Is the CCSD density matrix that of any state? H₃SiS⁻ with Si–S at 3 Å, (8e, 8o)

The model geometry is C3v, with these bond lengths in Å: Si–S 2.04; each Si–H 1.53. Angle: H1–Si–H2 100°. From there Si–S is set to 3 Å, the pieces moving rigidly. H is the Coulomb Hamiltonian of 8 electrons in the 8 natural orbitals of a ¹A′ CASSCF/def2-SVP solution, with 13 inner orbitals (10 a′, 3 a″) kept full. This finite model is defined by its integrals in double precision, and its lower bounds say nothing about the continuum.

Orbitals (Cs labels; main atomic weights):
1 (a′): σ(Si–H); H 1s 48%, Si 3s 45%
2 (a′): σ(Si–H1); H1 1s 41%, Si 3p 38%
3 (a″): σ(Si–H2, Si–H3); H2/H3 1s 61%, Si 3p 38%
4 (a′): σ(Si–S); S 3p 43%, Si 3p 40%
5 (a′): σ*(Si–S); S 3p 56%, Si 3p 24%
6 (a′): σ*(Si–H); H 1s 45%, Si 3p 26%
7 (a′): σ*(Si–H1); Si 3p 54%, H1 1s 25%
8 (a″): σ*(Si–H2, Si–H3); Si 3p 54%, H2/H3 1s 38%

The determinant Φ with occupations |22220000⟩ lies at −687.9226 hartree. E is H's lowest singlet eigenvalue, in millihartree (mEh) from there, and −E will be called the correlation energy. Which positivity conditions do the CCSD moments break, and does that take the CCSD energy below E?

Energy bounds are rounded outwards (lower ones down, upper ones up), and the Hartree–Fock, MP2, CCSD and CCSD(T) energies towards E. The bounds' gaps, and the percentages that follow, come from the printed numbers.

⟨H⟩ is linear in the one- and two-electron density matrices (the moments), so its minimum under conditions that every state obeys is a lower bound, here certified in interval arithmetic. The minimizing moments are called the optimum. With annihilators a, occupations n = a†a and their total N, ⟨B†B⟩ ≥ 0 for any linear combination B of monomials aa (D), a†a† (Q) or a†a (G). For aaa (T1) or a†aa (T2), the three-electron terms cancel in ⟨B†B + BB†⟩ ≥ 0. The moments are spin-invariant, and obey the sum rules ⟨X(N − 8)⟩ = ⟨XS_z⟩ = 0 for X = 1 or a†a.

Full CI (924 ¹A′ functions) gives a state Ψ with the leading weights |22220000⟩ 0.894, |22202000⟩ 0.072, |20220020⟩ 0.0031, |22020002⟩ 0.0031, |11220110⟩ 0.0030, |12120101⟩ 0.0030. Ψ proves E ≤ −77.833 and is numerically exact, so a lower bound's gap to that is its own slack. MP2, CCSD (iterated from the CISD amplitudes) and CCSD(T) are floating-point values for the same H, on the restricted Hartree–Fock solution that Φ relaxes to. Its HOMO–LUMO gap is 0.39 hartree. In mEh from Φ, it lies at −0.576, MP2 at −47.220, CCSD at −77.125 and CCSD(T) at −77.579.

The CCSD moments are symmetrized matrix elements between its left (Λ) and right states. They obey the sum rules and give its energy, but since the two states differ, squares need not be positive. Like the optima, they are uncertified. In this selection, n with no arrow counts both spins, and S is an orbital's spin.
rounded mean of | Ψ | CCSD | DQG+T1+T2 | DQG
n₁ | 1.985 | 1.985 | 1.984 | 1.977
n₂, n₃ | 1.975 | 1.976 | 1.975 | 1.972
n₄ | 1.849 | 1.853 | 1.848 | 1.847
n₅ | 0.154 | 0.149 | 0.154 | 0.156
n₆ | 0.023 | 0.023 | 0.023 | 0.027
n₇, n₈ | 0.020 | 0.019 | 0.020 | 0.024
a†₅↑a†₅↓a₄↓a₄↑ | −0.260 | −0.257 | −0.260 | −0.262
a†₇↑a†₇↓a₂↓a₂↑ | −0.058 | −0.058 | −0.058 | −0.068
a†₆↑a†₆↓a₂↓a₂↑ | −0.039 | −0.038 | −0.039 | −0.049
S₆·S₇ | −0.004 | −0.004 | −0.004 | −0.001

An eigenvalue is the least value of a condition's mean square over B with coefficients of norm 1. For the CCSD moments:
condition | eigenvalue | its operator B
D | −0.00013 | 0.58 a₆↓a₅↑ − 0.58 a₆↑a₅↓ − 0.32 a₅↓a₅↑ − 0.32 a₆↓a₆↑ − 0.23 a₇↓a₇↑ + …
Q | −0.00007 | 0.46 a†₁↑a†₃↓ − 0.46 a†₁↓a†₃↑ + 0.43 a†₃↑a†₄↓ − 0.43 a†₃↓a†₄↑ + 0.32 a†₂↑a†₃↓ + …
G | −0.00019 | 0.32 a†₂↑a₇↑ + 0.32 a†₂↓a₇↓ + 0.32 a†₃↑a₈↑ + 0.32 a†₃↓a₈↓ + 0.32 a†₄↑a₅↑ + …
T1 | above −10⁻⁵ | –
T2 | −0.00033 | 0.36 n₅↑a₄↑ − 0.36 n₄↓a₄↑ + 0.35 n₅↓a₄↑ − 0.28 a†₄↓a₅↓a₅↑ + 0.20 n₆↑a₄↑ + …

CCSD violates D, for example on orbitals 1 [σ(Si–H)], 4 [σ(Si–S)], 5 [σ*(Si–S)] and 6 [σ*(Si–H)]. Take B₁ = a₄↑a₁↑ and B₂ = a₆↑a₅↑.
rounded mean of | Ψ | CCSD
B₁†B₁ = n₁↑n₄↑ | 0.917172 | 0.918954
B₂†B₂ = n₅↑n₆↑ | 0.000959 | 0.000075
B₁†B₂ = a†₁↑a†₄↑a₆↑a₅↑ | 0.008923 | 0.008517
In the last column the cross term's size exceeds the Cauchy–Schwarz limit √(0.918954×0.000075) = 0.008302. For B = B₁ − 96B₂, ⟨B†B⟩ = 0.918954 + 9216×0.000075 − 192×0.008517 = −0.025110, against 8.042100 in Ψ.

CCSD violates Q, for example on orbitals 1 [σ(Si–H)], 4 [σ(Si–S)], 5 [σ*(Si–S)] and 6 [σ*(Si–H)]. Take B₁ = a†₅↑a†₆↑ and B₂ = a†₁↑a†₄↑.
rounded mean of | Ψ | CCSD
B₁†B₁ = (1−n₅↑)(1−n₆↑) = 1 − n₅↑ − n₆↑ + n₅↑n₆↑ | 0.912545 | 0.914238
B₂†B₂ = (1−n₁↑)(1−n₄↑) = 1 − n₁↑ − n₄↑ + n₁↑n₄↑ | 0.000631 | 0.000076
B₁†B₂ = a₆↑a₅↑a†₁↑a†₄↑ = a†₁↑a†₄↑a₆↑a₅↑ | 0.008923 | 0.008517
In the last column the cross term's size exceeds the Cauchy–Schwarz limit √(0.914238×0.000076) = 0.008336. For B = B₁ − 96B₂, ⟨B†B⟩ = 0.914238 + 9216×0.000076 − 192×0.008517 = −0.020610, against 5.014625 in Ψ.

The lower bounds L are:
conditions | L | gap over −E | seconds
DQ | −162.202 | 108% | 0.3
DQG | −87.751 | 13% | 0.4
DQG+T1 | −79.870 | 2.6% | 0.9
DQG+T1+T2 | −77.937 | 0.13% | 5.4
Each comes with an identity ⟨H⟩ − L = a sum of squares, which holds for any moments that obey the sum rules. Split by condition, the certificates found give, in mEh:
certificate | moments | D | Q | G | T1 | T2 | rounding | ⟨H⟩ − L
DQ | Ψ | 40.043 | 44.326 | – | – | – | 0.000 | 84.369
DQ | CCSD | 40.370 | 44.707 | – | – | – | 0.000 | 85.077
DQG | Ψ | 1.669 | 1.864 | 6.385 | – | – | 0.000 | 9.918
DQG | CCSD | 1.702 | 1.916 | 7.009 | – | – | −0.001 | 10.626
DQG+T1 | Ψ | 0.052 | 0.101 | 0.406 | 1.477 | – | 0.001 | 2.037
DQG+T1 | CCSD | 0.087 | 0.116 | 0.846 | 1.695 | – | 0.001 | 2.745
DQG+T1+T2 | Ψ | 0.001 | 0.005 | 0.020 | 0.000 | 0.077 | 0.001 | 0.104
DQG+T1+T2 | CCSD | 0.011 | 0.042 | 0.093 | 0.000 | 0.666 | 0.000 | 0.812

CCSD is at least 0.708 mEh above E (about 0.91% of −E), although no state has its moments. CCSD(T) is at least 0.254 mEh above E (about 0.33% of −E). MP2 is at least 30.613 mEh above E (about 39% of −E).